Weighted Anderson clusters for a spin-(½, 1, ½, ½) Heisenberg branched chain with four sites and two pendant spins per cell

Each cell n ∈ ℤ has spins aₙ, bₙ, cₙ and dₙ of lengths ½, 1, ½ and ½ (ħ = 1), and

H = Σₙ [aₙ·bₙ + bₙ·cₙ + bₙ·dₙ + dₙ·bₙ₊₁].

Bound the ground-state energy per cell, e, by sharing each coupling among its copies in a finite cluster, equally and then optimally.

Gaps and percentage ranges come from the printed, rounded bounds, and the ranges are rounded outwards (lower ends down, upper ends up).

If the translates of K add up to H, then e is at least K's lowest level. All bounds are verified and rounded outwards. On the consecutive sites d₁, a₂, b₂, c₂, d₂ (written d₁…d₂), equal shares give

K = a₂·b₂ + b₂·c₂ + b₂·d₂ + d₁·b₂.

The sectors of K begin at −2 for total spin 0 (3 multiplets), −3 for 1 (6), −1 for 2 (4) and 2 for 3 (1). So e ≥ −3.

On b₁…d₂, equal shares give

K = a₂·b₂ + (1/2) (b₁·c₁ + b₂·c₂ + b₁·d₁ + b₂·d₂) + d₁·b₂.

The sectors of K begin at −3.102 for total spin ½ (19 multiplets), −2.808 for 3/2 (24), −2.002 for 5/2 (16), −0.496 for 7/2 (6) and 2 for 9/2 (1). So e ≥ −3.102.

The lowest multiplet has ⟨b₁·c₁⟩ = −0.99 and ⟨b₂·c₂⟩ = −0.65; ⟨b₁·d₁⟩ = −0.698 and ⟨b₂·d₂⟩ = −0.655. To first order, moving part of a positive coupling to a copy with a higher mean raises the level. Optimizing and rounding gives

K = a₂·b₂ + 0.05 b₁·c₁ + 0.95 b₂·c₂ + 0.2 b₁·d₁ + 0.8 b₂·d₂ + d₁·b₂.

The sectors of K begin at −2.991 for total spin ½, −2.903 for 3/2, −2.726 for 5/2, −0.846 for 7/2 and 2 for 9/2. So e ≥ −2.991.

Matrix-product states of bond dimension χ give e ≤ −2.778 (χ = 2), −2.857 (χ = 4) and −2.868 (χ = 8 to 48). For 12 of the 26 clusters tried, picked by their results, the table has the lower bound with equal shares, that level's total spin, and the bound with optimized shares. A gap is the distance to −2.868 as a fraction of |e| ≈ 2.868.

cluster | spins | states | equal shares | total spin | gap | optimized | gap | time
d₁…d₂ | 5 | 48 | −3 | 1 | 4.6% | −3 | 4.6% | 0.01 s
c₁…d₂ | 6 | 96 | −3 | degenerate | 4.6% | −3 | 4.6% | 0.01 s
b₁…d₂ | 7 | 288 | −3.102 | ½ | 8.2% | −2.991 | 4.3% | 0.04 s
a₁…d₂ | 8 | 576 | −3.037 | 1 | 5.9% | −2.964 | 3.3% | 0.05 s
a₁…a₃ | 9 | 1152 | −3.037 | degenerate | 5.9% | −2.964 | 3.3% | 0.07 s
c₁…c₃ | 9 | 1152 | −3.037 | degenerate | 5.9% | −2.964 | 3.3% | 0.07 s
d₁…d₃ | 9 | 1152 | −2.940 | 3/2 | 2.5% | −2.913 | 1.6% | 0.09 s
b₁…b₃ | 9 | 1728 | −3.245 | 0 | 13% | −2.973 | 3.7% | 0.09 s
c₁…d₃ | 10 | 2304 | −2.940 | degenerate | 2.5% | −2.913 | 1.6% | 0.1 s
b₁…d₃ | 11 | 6912 | −3.016 | 1 | 5.2% | −2.913 | 1.6% | 0.3 s
a₁…d₃ | 12 | 13824 | −2.967 | 3/2 | 3.5% | −2.907 | 1.4% | 0.7 s
d₁…c₄ | 12 | 13824 | −2.967 | 3/2 | 3.5% | −2.907 | 1.4% | 0.7 s

So −2.907 ≤ e ≤ −2.868. The lower bound comes from the row d₁…c₄, whose shares are listed below. The cluster b₁…b₃, which cuts a₁·b₁, d₀·b₁ on the left and b₃·c₃, b₃·d₃ on the right, leaves an optimized gap of 0.105, which is 2.3 times the 0.045 of d₁…d₃, which cuts b₁·d₁ on the left and d₃·b₄ on the right. On d₁…d₃ optimizing gains 0.027. With the rest kept equal, reweighting aₙ·bₙ alone recovers under 0.1% of the unrounded gain; bₙ·cₙ alone, under 0.1%; bₙ·dₙ alone, 47%; dₙ·bₙ₊₁ alone, 47% (separate gains need not add up).

On d₁…c₄, the rounded shares below, listed from left to right, prove e ≥ −2.907. At the optimum, some state of the lowest level gives all copies of a term one mean. The means are uncertified.

term | copies' means at equal shares | new shares | common mean at the optimum | trial state
aₙ·bₙ | −0.74, −0.78, −0.92 | 0.45, 0.51, 0.04 | −0.805 | −0.815
bₙ·cₙ | −0.74, −0.78, −0.92 | 0.45, 0.51, 0.04 | −0.805 | −0.815
bₙ·dₙ | −0.75, −0.77 | 0.58, 0.42 | −0.659 | −0.619
dₙ·bₙ₊₁ | −0.74, −0.50, −0.51 | 0.29, 0.61, 0.1 | −0.637 | −0.619

The classical energy is −2, so fluctuations deepen it by 43.4 to 45.4%. Linear spin-wave theory gives −2.8108, above [−2.907, −2.868].

With coupling J on dₙ·bₙ₊₁, the cluster b₁…d₂ has these rounded best shares. The upper bounds use χ ≤ 16.

J | equal-share bound | shares of bₙ·cₙ | bₙ·dₙ | e ≥ | e ≤
0.25 | −2.733 | 0, 1 | 0, 1 | −2.566 | −2.540
0.5 | −2.812 | 0, 1 | 0, 1 | −2.676 | −2.616
1.5 | −3.494 | 0.1, 0.9 | 0.3, 0.7 | −3.384 | −3.221
2 | −3.933 | 0.1, 0.9 | 0.4, 0.6 | −3.809 | −3.632